Lowest level of a quantum-well structure with 200 meV barriers

In this cross-section the outer rectangles reach to infinity. The inner columns are 5, 6 and 5 nm wide, and the inner rows, from the top, 3, 3 and 5 nm high.

  1    2    3    4    5
  6   [7]   8   [9]  10
[11] [12]  13  [14]  15
 16  [17] [18] [19]  20
 21   22   23   24   25

Brackets mark the well material, with V = 0 and effective mass m = 0.1. Elsewhere V = 200 meV and m = 0.1. Bound the lowest level E of −∇·c∇ + V in the plane, where c = (38.1/m) meV·nm², and its binding energy below the continuum of the quantum wells. Then bound the probabilities of some well-occupied rectangles.

Bounds, including those on the binding energy and probabilities, are rounded outwards (lower ones down, upper ones up). Gaps, binding energies and the probabilities' ranges come from the printed bounds.

In meV and nm, c = 381.0 throughout. Motion along any one column or row costs at least that line's one-dimensional lowest level ε.

line | well widths | ε ≥
column 1, 6, 11, 16, 21 | 3 nm | 101.9
column 2, 7, 12, 17, 22 | 11 nm | 19.7
column 3, 8, 13, 18, 23 | 5 nm | 59.9
column 4, 9, 14, 19, 24 | 11 nm | 19.7
column 5, 10, 15, 20, 25 | no well | 200
row 1, 2, 3, 4, 5 | no well | 200
row 6, 7, 8, 9, 10 | 5 nm and 5 nm | 59
row 11, 12, 13, 14, 15 | unbounded and 5 nm | 0
row 16, 17, 18, 19, 20 | 16 nm | 10.6
row 21, 22, 23, 24, 25 | no well | 200

The outermost lines put the continuum's edge between 101.917 and 101.918. With ε as the potential along the other axis, and c throughout, the adiabatic bound is E ≥ 47.6 by columns and 31.9 by rows. Hard walls around a 16×5 nm rectangle give E ≤ 381.0×281π²/6400 ≤ 165.2, too high to show binding.

Hersch's method gives each shared border its own number p, and adds p∫ψ² over that border to the energy on one side and −p∫ψ² on the other, which changes nothing in total. Each rectangle then separates into intervals with these Robin coefficients at their ends (c∂ψ/∂n + pψ = 0), and E is at least the lowest rectangle's level. The table gives each interval's two coefficients and its ground state, with rounded constants and coordinates measured within the rectangle, and adds up the exact levels, each rounded down.

rectangle | x ends: ground state | y ends: ground state | level ≥
1 | (open, −138): exp(0.362x) | (−192, open): exp(−0.504y) | 200 − 50.0 − 96.8 = 53.2
2 | (138, 144): cos(0.334x − 0.83) | (−268, open): exp(−0.703y) | 200 + 42.5 − 188.6 = 53.9
3 | (−144, −116): cosh(0.414(6−x) − 0.94) | (−176, open): exp(−0.462y) | 200 − 65.4 − 81.4 = 53.2
4 | (116, 148): cos(0.325x − 0.75) | (−266, open): exp(−0.698y) | 200 + 40.3 − 185.8 = 54.5
5 | (−148, open): exp(−0.388x) | (−184, open): exp(−0.483y) | 200 − 57.5 − 88.9 = 53.6
6 | (open, −152): exp(0.399x) | (−180, 192): sinh(0.471(3−y) + 1.7) | 200 − 60.7 − 84.4 = 54.9
7 | (152, 216): sin(0.365(5−x) + 0.57) | (−82, 268): sin(0.0872(3−y) + 0.12) | 50.8 + 2.8 = 53.6
8 | (−216, −202): cosh(0.587(6−x) − 1.5) | (−96, 176): sinh(0.196(3−y) + 0.45) | 200 − 131.3 − 14.7 = 54.0
9 | (202, 234): sin(0.389(5−x) + 0.56) | (−92, 266): sinh(0.106(3−y) + 0.15) | 57.6 − 4.3 = 53.3
10 | (−234, open): exp(−0.614x) | (−78, 184): sinh(0.0693(3−y) + 0.14) | 200 − 143.8 − 1.9 = 54.3
11 | (open, −110): exp(0.289x) | (132, 180): cos(0.473y − 0.63) | −31.8 + 85.0 = 53.2
12 | (110, 138): cos(0.318x − 0.74) | (−18, 82): cos(0.198y + 0.23) | 38.4 + 14.8 = 53.2
13 | (−138, −120): cosh(0.407(6−x) − 1.0) | (−172, 96): cosh(0.468(3−y) + 0.60) | 200 − 63.3 − 83.5 = 53.2
14 | (120, 254): sin(0.359(5−x) + 0.49) | (−44, 92): sin(0.112(3−y) + 0.43) | 49.1 + 4.7 = 53.8
15 | (−254, open): exp(−0.667x) | (4, 78): cos(0.246y − 0.043) | 200 − 169.4 + 23.0 = 53.6
16 | (open, −196): exp(0.514x) | (142, −132): sinh(0.346y + 1.6) | 200 − 100.9 − 45.6 = 53.5
17 | (196, 18): sin(0.258x + 0.46) | (246, 18): sin(0.270y + 0.40) | 25.2 + 27.7 = 52.9
18 | (−18, 10): cosh(0.0703(6−x) + 0.39) | (244, 172): sin(0.381y + 0.54) | −1.9 + 55.2 = 53.3
19 | (−10, 250): sin(0.225(5−x) + 0.33) | (238, 44): sin(0.299y + 0.45) | 19.2 + 33.9 = 53.1
20 | (−250, open): exp(−0.656x) | (162, −4): sin(0.212y + 0.46) | 200 − 164.1 + 17.0 = 52.9
21 | (open, −188): exp(0.493x) | (open, −142): exp(0.373y) | 200 − 92.8 − 53.0 = 54.2
22 | (188, −20): sin(0.187x + 0.36) | (open, −246): exp(0.646y) | 200 + 13.3 − 158.9 = 54.4
23 | (20, 46): cos(0.160x − 0.32) | (open, −244): exp(0.640y) | 200 + 9.7 − 156.3 = 53.4
24 | (−46, 172): sin(0.0864(5−x) + 0.19) | (open, −238): exp(0.625y) | 200 + 2.8 − 148.7 = 54.1
25 | (−172, open): exp(−0.451x) | (open, −162): exp(0.425y) | 200 − 77.7 − 68.9 = 53.4

Hence E ≥ 52.9, set by rectangles 17 and 20. Subdividing tightens this. Each row below uses the optimal p on its grid for the lower bound, and Rayleigh–Ritz with piecewise biquadratic functions for the upper one. Those end in exponential tails.

parts per inner side | per open side | numbers p | lower | upper | gap/binding | time
1 | 1 | 40 | 53.35 | 55.26 | 4.0% | 6 ms
2 | 2 | 180 | 54.12 | 54.80 | 1.4% | 20 ms
4 | 4 | 760 | 54.54 | 54.73 | 0.40% | 80 ms
8 | 8 | 3120 | 54.671 | 54.718 | 0.10% | 0.3 s
16 | 17 | 13284 | 54.704 | 54.716 | 0.025% | 1.7 s

It binds by 47.201 to 47.214 meV (the table divides by the first), where the adiabatic bound allows 54.4 and the certificate 49.1.

Add a potential ±v where the ground state has probability P. As a trial state it gives E(±v) ≤ E ± vP, so with E ≤ 54.716, Hersch's lower bounds on E(+v) and E(−v) confine P.

place | v | E(+v) ≥ | E(−v) ≥ | proved range of P | best trial state
18 | 2 | 55.219 | 54.101 | 25.1% to 30.8% | 27.9%
17 | 2 | 55.113 | 54.204 | 19.8% to 25.6% | 22.7%
12 | 2 | 54.934 | 54.393 | 10.9% to 16.2% | 13.5%
19 | 2 | 54.905 | 54.414 | 9.4% to 15.1% | 12.3%
the barrier | 5 | 55.177 | 54.151 | 9.2% to 11.3% | 10.3%